Completing the square for a quartic single well

(a) A particle on the line has H = −d²/dx² + V with V = x⁴/4 + 4x (ħ²/2m = 1). E₀ is its lowest energy. Bound E₀ from below by factorizing H, and from above by a trial state.
(b) As in (a), with V = x⁴ + 4x.

Bounds are rounded outwards (lower ones down, upper ones up). Gaps, and the percentages by which bounds miss, come from the rounded numbers as printed.

(a) For real W(x), integrating ‖ψ′ + Wψ‖² by parts gives H = A†A + U, with A = d/dx + W and U = V + W′ − W². As A†A ≥ 0, E₀ ≥ inf U, and a number lies under U if the difference can be written with no negative term.

With W = ax², U = (1/4 − a²)x⁴ + (2a + 4)x, and inf U is largest near a = −0.224. For W = −x²/4,
  W′ = −x/2 and W² = x⁴/16
  U = 3x⁴/16 + 7x/2
  U + 22/5 = 3x⁴/16 + 7x/2 + 22/5 = (3/16)(x² − 8/3)² + (x + 7/4)² + 1/240 ≥ 0
so E₀ ≥ −22/5 = −4.4.

With W = bx² + a, U = (1/4 − b²)x⁴ − 2abx² + (2b + 4)x − a², and inf U is largest near a = 1.04 and b = −0.500. For W = 1 − x²/2,
  W′ = −x and W² = x⁴/4 − x² + 1
  U = x² + 3x − 1
  U + 13/4 = x² + 3x + 9/4 = (x + 3/2)² ≥ 0
so E₀ ≥ −13/4 = −3.25.

With W = kx² + bx + a, U = (1/4 − k²)x⁴ − 2bkx³ − (2ak + b²)x² + (−2ab + 2k + 4)x + b − a², and inf U is largest near a = 1.81, b = 0.643 and k = −0.399. For W = −2x²/5 + 19x/30 + 9/5,
  W′ = 19/30 − 4x/5 and W² = 4x⁴/25 − 38x³/75 − 187x²/180 + 57x/25 + 81/25
  U = 9x⁴/100 + 38x³/75 + 187x²/180 + 23x/25 − 391/150
  U + 727/250 = (9/100)(x² + 76x/27 + 9/5)² + (73/40500)(x + 162/73)² + 469/547500 ≥ 0
so E₀ ≥ −727/250 = −2.908.

Upper bound. The mean energy of any trial state is at least E₀. Take ψ = φ = e^(−(x + 7/5)²), so that ψ′/φ = −2x − 14/5. Averaging over the normalized φ², x is Gaussian with mean −7/5 and variance 1/4, so ⟨x⟩ = −7/5, ⟨x²⟩ = 221/100 and ⟨x⁴⟩ = 69691/10000. Then
  kinetic = ⟨4x² + 56x/5 + 196/25⟩ = 221/25 − 392/25 + 196/25 = 1
  potential = ⟨x⁴/4 + 4x⟩ = 69691/40000 − 28/5 = −154309/40000
and E₀ ≤ 1 − 154309/40000 < −2.857.

So −2.908 ≤ E₀ ≤ −2.857, a gap of 2.7% of the zero-point energy (1.87). Numerically (uncertified) E₀ ≈ −2.8882. On the same scale the lower bounds −4.400, −3.250 and −2.908 miss it by 81%, 19% and 1.1%, and the upper by 1.7%. In the numerical state, and for the last W, ⟨A†A⟩ makes up 5% of E₀ + 727/250 and ⟨U + 727/250⟩ the other 95%.

(b) With W = ax², U = (1 − a²)x⁴ + (2a + 4)x, and inf U is largest near a = −0.732. For W = −x²/2,
  W′ = −x and W² = x⁴/4
  U = 3x⁴/4 + 3x
  U + 9/4 = 3x⁴/4 + 3x + 9/4 = (x + 1)²[(3/4)(x − 1)² + 3/2] ≥ 0
so E₀ ≥ −9/4 = −2.25.

With W = bx² + a, U = (1 − b²)x⁴ − 2abx² + (2b + 4)x − a², and inf U is largest near a = 0.630 and b = −1.00. For W = 1/2 − x²,
  W′ = −2x and W² = x⁴ − x² + 1/4
  U = x² + 2x − 1/4
  U + 5/4 = x² + 2x + 1 = (x + 1)² ≥ 0
so E₀ ≥ −5/4 = −1.25.

With W = kx² + bx + a, U = (1 − k²)x⁴ − 2bkx³ − (2ak + b²)x² + (−2ab + 2k + 4)x + b − a², and inf U is largest near a = 1.25, b = 0.830 and k = −0.762. For W = −23x²/30 + 4x/5 + 37/30,
  W′ = 4/5 − 23x/15 and W² = 529x⁴/900 − 92x³/75 − 563x²/450 + 148x/75 + 1369/900
  U = 371x⁴/900 + 92x³/75 + 563x²/450 + 37x/75 − 649/900
  U + 197/250 = (371/900)(x² + 552x/371 + 2/5)² + (1/525)(x + 7/10)² + 91x²/13250 ≥ 0
so E₀ ≥ −197/250 = −0.788.

Upper bound. Take ψ = φ = e^(−(x + 3/4)²), so that ψ′/φ = −2x − 3/2. Averaging over the normalized φ², x is Gaussian with mean −3/4 and variance 1/4, so ⟨x⟩ = −3/4, ⟨x²⟩ = 13/16 and ⟨x⁴⟩ = 345/256. Then
  kinetic = ⟨4x² + 6x + 9/4⟩ = 13/4 − 9/2 + 9/4 = 1
  potential = ⟨x⁴ + 4x⟩ = 345/256 − 3 = −423/256
and E₀ ≤ 1 − 423/256 = −167/256 < −0.652.

A more flexible state does better. Take ψ = (1 + x/3)φ with φ = e^(−(x + 1)²), so that ψ′/φ = −2x²/3 − 8x/3 − 5/3. Averaging over the normalized φ², x is Gaussian with mean −1 and variance 1/4, so ⟨x⟩ = −1, ⟨x²⟩ = 5/4, ⟨x³⟩ = −7/4, ⟨x⁴⟩ = 43/16, ⟨x⁵⟩ = −71/16 and ⟨x⁶⟩ = 499/64. Then
  norm = ⟨x²/9 + 2x/3 + 1⟩ = 5/36 − 2/3 + 1 = 17/36
  kinetic = ⟨4x⁴/9 + 32x³/9 + 28x²/3 + 80x/9 + 25/9⟩ = 43/36 − 56/9 + 35/3 − 80/9 + 25/9 = 19/36
  potential = ⟨x⁶/9 + 2x⁵/3 + x⁴ + 4x³/9 + 8x²/3 + 4x⟩ = 499/576 − 71/24 + 43/16 − 7/9 + 10/3 − 4 = −163/192
and E₀ ≤ (19/36 − 163/192)/(17/36) = −185/272 < −0.680.

So −0.788 ≤ E₀ ≤ −0.680, a gap of 4.7% of the zero-point energy (2.29). Numerically (uncertified) E₀ ≈ −0.7135. On the same scale the lower bounds −2.250, −1.250 and −0.788 miss it by 67%, 23% and 3.3%, and the upper bounds −0.652 and −0.680 by 2.7% and 1.5%. In the numerical state, and for the last W, ⟨A†A⟩ makes up 21% of E₀ + 197/250 and ⟨U + 197/250⟩ the other 79%.